Ising model on the oblique lattice, with J₁, J₂, J₃, J₄, J₅ and h

The infinite oblique lattice consists of the integer points (x, y), with metric R² = 3x² + 2xy + 4y². Each site has a spin σ = ±1, and H = Σ J σᵢσⱼ − Σ h σᵢ, counting each pair once, with couplings labelled by symmetry class.

class | R² | example | pairs per site
1 | 3 | (0,0) to (1,0) | 1
2 | 4 | (0,0) to (0,1) | 1
3 | 5 | (1,0) to (0,1) | 1
4 | 9 | (0,0) to (1,1) | 1
5 | 12 | (2,0) to (0,1), no site at its midpoint | 1

Bound the ground-state energy per site, E₀, for (J₁, J₂, J₃, J₄, J₅, h) = (3, 2, −1, 1, −2, 1), (5, −5, 5, −5, 1, 1), (4, 1, 4, −4, 3, 9), (3, 1, 1, 1, 1, 9), (3, 1, 1, −1, 1, 10) and (3, 1, 1, 1, 1, 4).

With spatial averages M = ⟨σ⟩ and C = ⟨σᵢσⱼ⟩, the energy per site is E = J₁C₁ + J₂C₂ + J₃C₃ + J₄C₄ + J₅C₅ − hM. An inequality that holds in every state of a small cluster can be averaged over all the cluster's symmetry images. That makes it a linear constraint on these moments in any configuration, periodic or not. Below, a, b, c, … are the values on a cluster's sites, in order, and brackets give the classes of their pairs. Each step adds a constraint that the last optimum violates, and minimizes E again. The steps were picked from a wider search, with the final certificate known.

For (3, 2, −1, 1, −2, 1), E = −M + 3C₁ + 2C₂ − C₃ + C₄ − 2C₅. Term by term, E ≥ −10 at the moments (M, C₁, C₂, C₃, C₄, C₅) = (1, −1, −1, 1, −1, 1).
On the pair a (0,0), b (0,1) [in class 2], L₁ = ⟨(1−a)(1−b)⟩ = 1 − 2M + C₂ ≥ 0. It was −2 at the last optimum; now linear programming gives E ≥ −9 at (0, −1, −1, 1, −1, 1).
On the triangle a (1,0), b (2,0), c (0,1) [ab in class 1; ac in 3; bc in 5], ⟨(a+b−c)²⟩ = 3 + 2C₁ − 2C₃ − 2C₅ ≥ 1, as the sum is odd, so L₂ = 1 + C₁ − C₃ − C₅ ≥ 0. It was −2; now E ≥ −7 at (0, −1, −1, −1, −1, 1).
On (0,0), (1,0), (1,1) [ab in 1; bc in 2; ac in 4], (a+b+c)² ≥ 1 gives L₃ = 1 + C₁ + C₂ + C₄ ≥ 0. It was −2; now E ≥ −5 at (0, −1, −1, −1, 1, 1).
On (0,0), (1,0), (0,1) [ab in 1; ac in 2; bc in 3], (a+b+c)² ≥ 1 gives L₄ = 1 + C₁ + C₂ + C₃ ≥ 0. It was −2; now E ≥ −4 at (1, −1, 1, −1, −1, 1).
The certificate is E + 4 = (1/2)L₁ + (3/2)L₂ + L₃ + (1/2)L₄ + (1/2)(1 − C₅), in which no term is negative. From above, a search of periodic cells suggests σ = −1 only where x + 2y ≡ 0, 1 mod 4 (4-site cell). Per cell 2 of 4, 4 of 4, 2 of 4, 2 of 4 and 0 of 4 pairs are antiparallel, and the moments are (0, 0, −1, 0, 0, 1), so E₀ = −4.
Relative to the ordering energy (a uniformly random configuration’s energy minus this one’s), 4, the gap went 150%, 125%, 75%, 25%, 0, and dropping one constraint reopens it to 25% (L₁), 75% (L₂), 25% (L₃) or 25% (L₄). The simpler choice of σ = −1 only where x ≡ 0 mod 2 (2-site cell) has moments (0, −1, 1, −1, −1, 1), so the certificate's nonzero term is L₁ = 2, and it lies (1/2)·2 = 1 above the lower bound.

For (5, −5, 5, −5, 1, 1), E = −M + 5C₁ − 5C₂ + 5C₃ − 5C₄ + C₅. With L₁ to L₄, E ≥ −22 at (1, −1, 1, −1, 1, −1).
On (1,0), (0,1) [in class 3], L₅ = ⟨(1−a)(1−b)⟩ = 1 − 2M + C₃ ≥ 0. It was −2; now E ≥ −21 at (0, −1, 1, −1, 1, −1).
On the sites of L₃, (a+b−c)² ≥ 1 gives L₆ = 1 + C₁ − C₂ − C₄ ≥ 0. It was −2; now E ≥ −11 at (0, −1, 1, −1, −1, −1).
On the sites of L₂, (a+b+c)² ≥ 1 gives L₇ = 1 + C₁ + C₃ + C₅ ≥ 0. It was −2, but (0, 1, 1, −1, 1, −1) still reaches −11.
On the sites of L₄, (b+c−a)² ≥ 1 gives L₈ = 1 − C₁ − C₂ + C₃ ≥ 0. It was −2; now E ≥ −10 at (0, 0, 0, −1, 1, 0).
The certificate is E + 10 = (1/2)L₅ + (9/2)L₆ + L₇ + (1/2)L₈ + 3(1 + C₃) + (1/2)(1 − C₄). Take σ = −1 only where x − y ≡ 0, 1 mod 4 (4-site cell). Per cell 2 of 4, 2 of 4, 4 of 4, 0 of 4 and 2 of 4 pairs are antiparallel, which matches the optimum, so E₀ = −10.
Relative to the ordering energy, 10, the gap went 120%, 110%, 10%, 10%, 0, and dropping one constraint reopens it to 5.0% (L₅), 90% (L₆), 10% (L₇) or 10% (L₈). For general couplings the multipliers are h/2 on L₅, (J₁ − J₂ − J₅)/2 on L₆, J₅ on L₇, (J₅ − J₁ − J₂)/2 on L₈, (J₁ + J₂ + 2J₃ − 3J₅ − h)/2 on (1 + C₃) and (J₂ + J₅ − J₁ − 2J₄)/2 on (1 − C₄). Varying J₄ alone, the proof holds for J₄ ≤ −9/2. Above −9/2 the structure is beaten by σ = −1 only where x ≡ 0 mod 2 (2-site cell), with moments (0, −1, 1, −1, −1, 1).

For (4, 1, 4, −4, 3, 9), E = −9M + 4C₁ + C₂ + 4C₃ − 4C₄ + 3C₅. With L₁ to L₈, E ≥ −23/2 at (1/2, 0, 0, 0, 1, −1).
On (2,0), (0,1) [in class 5], L₉ = ⟨(1−a)(1−b)⟩ = 1 − 2M + C₅ ≥ 0. It was −1; now E ≥ −11 at (1/3, −1/3, −1/3, −1/3, 1, −1/3).
On the parallelogram a (0,0), b (1,0), c (−1,1), d (0,1) [ab, cd in 1; ad in 2; ac, bd in 3; bc in 5], ⟨(a+b+c+d−1)²⟩ = 5 − 8M + 4C₁ + 2C₂ + 4C₃ + 2C₅ ≥ 1, so L₁₀ = 2 − 4M + 2C₁ + C₂ + 2C₃ + C₅ ≥ 0. It was −4/3; now E ≥ −9 at (1/5, 1/5, 1/5, −3/5, 1, −3/5).
The certificate is E + 9 = (1/2)L₆ + (1/4)L₇ + (1/4)L₈ + L₉ + (7/4)L₁₀ + (7/2)(1 − C₄). Take σ = −1 only where x − y ≡ 0, 1 mod 5 (5-site cell). Per cell 2 of 5, 2 of 5, 4 of 5, 0 of 5 and 4 of 5 pairs are antiparallel, which matches the optimum, so E₀ = −9.
Relative to the ordering energy, 9, the gap went 28%, 22%, 0, and dropping one constraint reopens it to 7.4% (L₆), 1.6% (L₇), 11% (L₉) or 22% (L₁₀). Dropping just L₈ costs nothing. As M = 1/5 − (1/10)L₆ + (7/20)L₇ − (1/20)L₈ − (1/5)L₉ − (3/20)L₁₀ + (1/10)(1 − C₄), any configuration within ε of E₀ has 1/5 − (1/5)ε ≤ M ≤ 1/5 + (7/5)ε.

For (3, 1, 1, 1, 1, 9), E = −9M + 3C₁ + C₂ + C₃ + C₄ + C₅. With L₁ to L₁₀, E ≥ −7 at (2/3, −1/3, 1/3, 1/3, −1, 1/3).
On (0,0), (1,0) [in class 1], L₁₁ = ⟨(1−a)(1−b)⟩ = 1 − 2M + C₁ ≥ 0. It was −2/3; now E ≥ −11/2 at (1/2, 0, 0, 0, −1, 0).
On (0,0), (1,1) [in class 4], L₁₂ = ⟨(1−a)(1−b)⟩ = 1 − 2M + C₄ ≥ 0. It was −1; now E ≥ −14/3 at (1/3, −1/3, −1/3, 1/3, −1/3, −1/3).
On the parallelogram a (0,0), b (1,0), c (0,1), d (1,1) [ab, cd in 1; ac, bd in 2; bc in 3; ad in 4], ⟨(a+b+c+d−1)²⟩ = 5 − 8M + 4C₁ + 4C₂ + 2C₃ + 2C₄ ≥ 1, so L₁₃ = 2 − 4M + 2C₁ + 2C₂ + C₃ + C₄ ≥ 0. It was −2/3; now E ≥ −9/2 at (1/2, 0, 0, 0, 0, 0).
The certificate is E + 9/2 = (1/8)L₁ + (5/8)L₉ + (3/8)L₁₀ + (7/4)L₁₁ + (3/4)L₁₂ + (1/4)L₁₃. Take σ = −1 only where 2x + y ≡ 0 mod 4 (4-site cell). Per cell 2 of 4, 2 of 4, 2 of 4, 2 of 4 and 2 of 4 pairs are antiparallel, which matches the optimum, so E₀ = −9/2.
Relative to the ordering energy, 9/2, the gap went 56%, 22%, 3.7%, 0, and dropping one constraint reopens it to 11% (L₉), 3.7% (L₁₀), 26% (L₁₁), 11% (L₁₂) or 3.7% (L₁₃). Dropping just L₁ costs nothing. For general couplings the multipliers are (2J₂ + 2J₃ + 3h − 6J₁ − 6J₄ − 6J₅)/8 on L₁, (2J₁ + 2J₂ − 6J₃ + 2J₄ + 10J₅ − h)/8 on L₉, (6J₃ + h − 2J₁ − 2J₂ − 2J₄ − 2J₅)/8 on L₁₀, (2J₁ − 2J₂ − 2J₃ − 2J₄ − 2J₅ + h)/4 on L₁₁, (2J₃ + 2J₄ + h − 2J₁ − 2J₂ − 2J₅)/4 on L₁₂ and (2J₁ + 2J₂ − 2J₃ + 2J₄ + 2J₅ − h)/4 on L₁₃. Varying h alone, the proof holds for 26/3 ≤ h ≤ 10. Below 26/3 the structure is beaten by σ = −1 only where 2x + y ≡ 0, 1 mod 5 (5-site cell), with moments (1/5, −3/5, 1/5, 1/5, −3/5, −3/5).

For (3, 1, 1, −1, 1, 10), E = −10M + 3C₁ + C₂ + C₃ − C₄ + C₅. With L₁ to L₁₃, E ≥ −6 at (1/2, 0, 0, 0, 1, 0).
The certificate is E + 6 = (7/4)L₁ + (1/2)L₅ + L₆ + (3/4)L₉ + (1/4)L₁₀ + (3/2)L₁₁. Take σ = −1 only where x − y ≡ 0 mod 4 (4-site cell). Per cell 2 of 4, 2 of 4, 2 of 4, 0 of 4 and 2 of 4 pairs are antiparallel, which matches the optimum, so E₀ = −6.
Relative to the ordering energy, 6, dropping one constraint reopens the gap to 17% (L₁), 5.6% (L₅), 17% (L₉), 5.6% (L₁₀) or 17% (L₁₁). Dropping just L₆ costs nothing. For general couplings the multipliers are (6J₂ + h − 2J₁ − 2J₃ − 8J₄ − 2J₅)/8 on L₁, (2J₃ + h − 2J₁ − 2J₂ − 2J₅)/4 on L₅, −J₄ on L₆, (6J₅ + h − 2J₁ − 2J₂ − 2J₃)/8 on L₉, (2J₁ + 2J₂ + 2J₃ + 2J₅ − h)/8 on L₁₀ and (2J₁ − 2J₂ − 2J₃ + 4J₄ − 2J₅ + h)/4 on L₁₁. Varying J₄ alone, the proof holds for −5/2 ≤ J₄ ≤ 0. Above 0 the structure is beaten by σ = −1 only where 2x + y ≡ 0 mod 4 (4-site cell), with moments (1/2, 0, 0, 0, 0, 0).

For (3, 1, 1, 1, 1, 4), E = −4M + 3C₁ + C₂ + C₃ + C₄ + C₅. With L₁ to L₁₃, E ≥ −17/5 at (1/5, −3/5, 1/5, 1/5, −3/5, −3/5).
The certificate is E + 17/5 = (4/5)L₃ + (3/5)L₇ + (1/5)L₉ + (1/5)L₁₀ + (6/5)L₁₁ + (1/5)L₁₂. Take σ = −1 only where 2x + y ≡ 0, 1 mod 5 (5-site cell). Per cell 4 of 5, 2 of 5, 2 of 5, 4 of 5 and 4 of 5 pairs are antiparallel, which matches the optimum, so E₀ = −17/5.
Relative to the ordering energy, 17/5, dropping one constraint reopens the gap to 18% (L₃), 18% (L₇), 2.9% (L₉), 18% (L₁₁) or 2.9% (L₁₂). Dropping just L₁₀ costs nothing. As C₅ = −3/5 + (1/5)L₃ + (2/5)L₇ + (4/5)L₉ − (1/5)L₁₀ − (1/5)L₁₁ − (1/5)L₁₂, any configuration within ε of E₀ has −3/5 − ε ≤ C₅ ≤ −3/5 + 4ε.

The searches whose results were kept took 0.4 s.